The scattering length of the finite-range potential r²(1 − r)² in the s wave, bounded by its Born series

In the continuum in three dimensions, H = −∇² + g v(r) (ħ = 1, mass ½), with v(r) = r²(1 − r)² for r < 1 and v = 0 beyond. At zero energy and ℓ = 0 the radial function R approaches 1 − a/r. How tightly do N Born terms confine a at g = −42 and g = 800, and what changes with ℓ = 1?

Bounds are rounded outwards (lower ones down, upper ones up), as is the limit on the eigenvalues x, but coefficients in formulas go to the nearest. Percentages, except shares of μ, come from the printed numbers.

Expand R = Σ(−g)ⁿfₙ from the free solution f₀ = 1. Later orders are bounded and solve −fₙ₊₁″ − 2fₙ₊₁′/r = v fₙ with fₙ₊₁′(1) = −fₙ₊₁(1). Then a = m₀g − m₁g² + m₂g³ − …, with mₙ = fₙ₊₁(1).

v f₀ = r² − 2r³ + r⁴
f₁ = 1/60 − r⁴/20 + r⁵/15 − r⁶/42
m₀ = 1/105 ≈ 0.009523810
v f₁ = r²/60 − r³/30 + r⁴/60 − r⁶/20 + r⁷/6 − 29r⁸/140 + 4r⁹/35 − r¹⁰/42
f₂ = 79/332640 − r⁴/1200 + r⁵/900 − r⁶/2520 + r⁸/1440 − r⁹/540 + 29r¹⁰/15400 − r¹¹/1155 + r¹²/6552
m₁ = 59/450450 ≈ 0.0001309801
m₂ ≈ 1.827727×10⁻⁶, m₃ ≈ 2.553375×10⁻⁸, m₄ ≈ 3.567485×10⁻¹⁰, m₅ ≈ 4.984409×10⁻¹², m₆ ≈ 6.964109×10⁻¹⁴

These are moments of a positive measure μ on the eigenvalues x of the Birman–Schwinger kernel K = √v (−∇²)⁻¹ √v, and a = ∫ g dμ/(1 + gx). Here Tr K = 1/60 ≈ 0.016667, which exceeds each x, so 0 < x < 1/60. For g > −60, Jensen's inequality for dμ shows that (g/105)/(1 + 59g/4290) is below a for repulsion and above it for attraction. For x dμ it gives a ≤ g/105 − (59g²/450450)/(1 + 0.0139542g). For (1 − 60x)dμ, whose mean is (m₁ − 60m₂)/(m₀ − 60m₁) ≈ 0.0128027, it gives a ≥ (40375g/5621902)/(1 + 0.0128027g) + 0.00234208g/(1 + g/60). With m₀m₂ − m₁² ≈ 2.5113×10⁻¹⁰, m₀m₃ − m₁m₂ ≈ 3.7827×10⁻¹² and m₁m₃ − m₂² ≈ 3.8282×10⁻¹⁵, the two-point Gauss rule sharpens the first formula to (g/105 + 0.0000124735g²)/(1 + 0.0150626g + 0.0000152438g²). Decimals are shown rounded, while these formulas, the Born sums and the bounds use unrounded ones. The tables use such rules for N moments, fixing nodes at the ends of the range as needed (Radau, Lobatto), and gaps are relative to a as found by direct integration.

At g = −42 the sector has no bound state, since 42 < 60:
N | Born sum | lower | upper | gap
1 | −0.4000 | −1.334 | −0.400 | 97%
2 | −0.6310 | −1.171 | −0.947 | 23%
3 | −0.7665 | −0.981 | −0.95819 | 2.4%
4 | −0.8459 | −0.9600 | −0.9587513 | 0.13%
5 | −0.8925 | −0.9587635 | −0.958755020 | 0.00088%
Direct integration (uncertified) gives −0.958755077, so the four-term sum misses by 12% and the Gauss rule by 0.00039%.

At g = 800 the series diverges, its radius being below m₀/m₁ ≈ 72.71:
N | Born sum | lower | upper | gap
1 | 7.619 | 0.531 | 7.62 | 1030%
2 | −76.21 | 0.634 | 1.78 | 167%
3 | 859.6 | 0.641 | 0.728 | 13%
4 | −9599 | 0.6841 | 0.722 | 5.5%
5 | 107300 | 0.6843 | 0.68669 | 0.35%
6 | −1199000 | 0.686148 | 0.68665 | 0.073%
7 | 1.341×10⁷ | 0.686150 | 0.6861784 | 0.0041%
Direct integration (uncertified) gives 0.6861750, so the upper bound has 95% of the slack at N = 4. The hard sphere's a ≤ 1 beats the upper bound up to N = 2.

With ℓ = 1, R approaches r − a/r², R/r = Σ(−g)ⁿfₙ, f₀ = 1 and −fₙ₊₁″ − 4fₙ₊₁′/r = v fₙ with fₙ₊₁′(1) = −3fₙ₊₁(1):
v f₀ = r² − 2r³ + r⁴
f₁ = 1/180 − r⁴/28 + r⁵/20 − r⁶/54
m₀ = 1/756 ≈ 0.001322751
v f₁ = r²/180 − r³/90 + r⁴/180 − r⁶/28 + 17r⁷/140 − 583r⁸/3780 + 47r⁹/540 − r¹⁰/54
f₂ = 331/14968800 − r⁴/5040 + r⁵/3600 − r⁶/9720 + r⁸/2464 − 17r⁹/15120 + 583r¹⁰/491400 − 47r¹¹/83160 + r¹²/9720
m₁ = 41/9729720 ≈ 4.213893×10⁻⁶
m₂ ≈ 1.460229×10⁻⁸, m₃ ≈ 5.138410×10⁻¹¹
Now Tr K = 1/180 ≈ 0.0055556 and Tr K² = 1/74844 ≈ 0.000013361, so 0 < x < 1/273. For g > −273, 0.000269432g/(1 + 0.00131974g) + 0.00105332g/(1 + g/273) ≤ a ≤ g/756 − (41g²/9729720)/(1 + 0.00346527g). At g = −42 that is −0.0642632 ≤ a ≤ −0.0642549, around the integrated −0.064258449, a gap of 0.013% instead of 2.4%. The Gauss rule (g/756 + 1.24917×10⁻⁶ g²)/(1 + 0.00413007g + 2.11786×10⁻⁶ g²) gives a ≤ −0.064258426. Numerically, the largest x is 1/283.0 instead of 1/71.57, and its share of μ 88% instead of 98%.